Stability against breakup of a biexciton with hole masses 1.5 and 1 and electron masses 10 and 3 in a plane

Four point charges move in a continuous plane, with H = Σ pᵢ²/2mᵢ + Σᵢ<ⱼ qᵢqⱼ/rᵢⱼ and ħ = 1. Particles 1 to 4 have charges −1, −1, +1, +1 and masses 10, 3, 1.5, 1. E is the bottom of the spectrum, at zero total momentum. Labels such as 13 name groups of particles. Is there a bound state, and by how much?

All bounds are rounded outwards (lower ones down, upper ones up), with T and the required −V rounded up. Percentages come from the printed numbers and, except the first trial function's, are rounded down.

By the HVZ theorem the continuum starts at the lowest breakup into two fragments. A trial energy proves binding only against lower bounds on those. A fragment with no attraction counts as 0, and a pair with attraction −g/r and ν = 1/mᵢ + 1/mⱼ has −2g²/ν. Triples are bounded below by a verified local energy (Barta) or by their pairs. Upper bounds come from Gaussians or from their own breakups. Rounded outwards:
13: g = 1, ν = 23/30, energy [−2.6087, −2.6086]
14: g = 1, ν = 1.1, energy [−1.8182, −1.8181]
23: g = 1, ν = 1, energy −2
24: g = 1, ν = 4/3, energy −1.5
123: [−2.7634, −2.7412], at least 5.0% below its pair 13
124: [−1.9932, −1.9757], at least 8.6% below its pair 14
134: [−2.6498, −2.6369], at least 1.0% below its pair 13
234: [−2.0496, −2.0384], at least 1.9% below its pair 23

The breakups are:
fragments | their charges | energy
13 + 24 | 0, 0 | [−4.1087, −4.1086]
14 + 23 | 0, 0 | [−3.8182, −3.8181]
123 + 4 | −1, +1 | [−2.7634, −2.7412]
134 + 2 | +1, −1 | [−2.6498, −2.6369]
234 + 1 | +1, −1 | [−2.0496, −2.0384]
124 + 3 | −1, +1 | [−1.9932, −1.9757]
12 + 34 | −2, +2 | 0
The lowest is 13 + 24.

A first trial function is exp(−Σ aᵢⱼrᵢⱼ²), with a₁₃ = 2.7, a₁₄ = 0.0087, a₂₃ = 0.011, a₂₄ = 0.88 and the rest zero. Its kinetic energy is Σaν ≈ (2.7 × 23/30 + 0.0087 × 1.1 + 0.011 × 1 + 0.88 × 4/3) ≈ 3.26. Each ⟨1/r⟩ is √(2π/Ω), where Ω is the pair's resistance in a network of conductances aᵢⱼ: Ω₁₂ = 51.10, Ω₁₃ = 0.3697, Ω₁₄ = 51.23, Ω₂₃ = 51.05, Ω₂₄ = 1.130, Ω₃₄ = 51.19. The potential energy is 0.3507 − 4.123 − 0.3502 − 0.3508 − 2.358 + 0.3503 ≈ −6.48. The total, about −3.22, is 22% short of −4.1087.

Sums of such Gaussians, with every aᵢⱼ locally optimized as a random search adds terms, under a growing cap on their widths, give in ball arithmetic the upper bounds U. Margins are relative, and rounded down.
Gaussians | U | margin below −4.1087 | seconds
1 | −3.21 | −21.9% | 0.06
3 | −3.88 | −5.57% | 0.2
8 | −4.10 | −0.212% | 0.5
20 | −4.4034 | 7.17% | 1
60 | −4.4588 | 8.52% | 2.5
200 | −4.4653 | 8.67% | 10
With one Gaussian, this search's gain over the function above is lost in the rounding.

U first passes −4.1087 with 20 Gaussians. The system is bound, by at least 0.356. A separate splitting of H into triples gives E ≥ −5.435, so the binding energy is at most 1.33.

In the last trial state (⟨1/r⟩ is rounded so as to raise the energy, and ⟨r⟩ is uncertified):
pairs | qᵢqⱼ | ⟨1/r⟩ | ⟨r⟩ | ⟨r⟩ of the pair alone
12 | +1 | 1.8213 | 0.783 | –
13 | −1 | 4.2638 | 0.497 | 0.383
14 | −1 | 2.6868 | 0.752 | 0.550
23 | −1 | 2.8759 | 0.706 | 0.500
24 | −1 | 2.6635 | 0.727 | 0.667
34 | +1 | 1.7384 | 0.914 | –
Its potential energy is thus V ≤ −8.9303, and its kinetic energy is found to be T ≤ 3.4230/m₁ + 1.9248/m₂ + 3.0468/m₃ + 1.4503/m₄. For other masses the same state, best dilated, gives E ≤ −V²/(4T). That proves binding if it's below each breakup whose fragments don't have opposite charges, since a 1/r tail binds any that do. For example:
change | T | E ≤ | those breakups ≥ | verdict
m₁ × 0.8 | 4.5510 | −4.380 | −4.027 (13 + 24) | bound
m₁ × 1.25 | 4.3970 | −4.534 | −4.179 (13 + 24) | bound
m₂ × 0.8 | 4.6258 | −4.310 | −4.021 (13 + 24) | bound
m₂ × 1.25 | 4.3371 | −4.596 | −4.188 (13 + 24) | bound
m₃ × 0.8 | 4.9732 | −4.009 | −3.643 (13 + 24) | bound
m₃ × 1.25 | 4.0592 | −4.911 | −4.658 (13 + 24) | bound
m₄ × 0.8 | 4.8280 | −4.129 | −3.872 (13 + 24) | bound
m₄ × 1.25 | 4.1754 | −4.775 | −4.374 (13 + 24) | bound
At the original masses it's enough that −V ≥ 8.5667 > √(4 × 4.4654 × 4.1087). The repulsions add up to at most 3.560 and can only raise thresholds, so they could all be 10% stronger.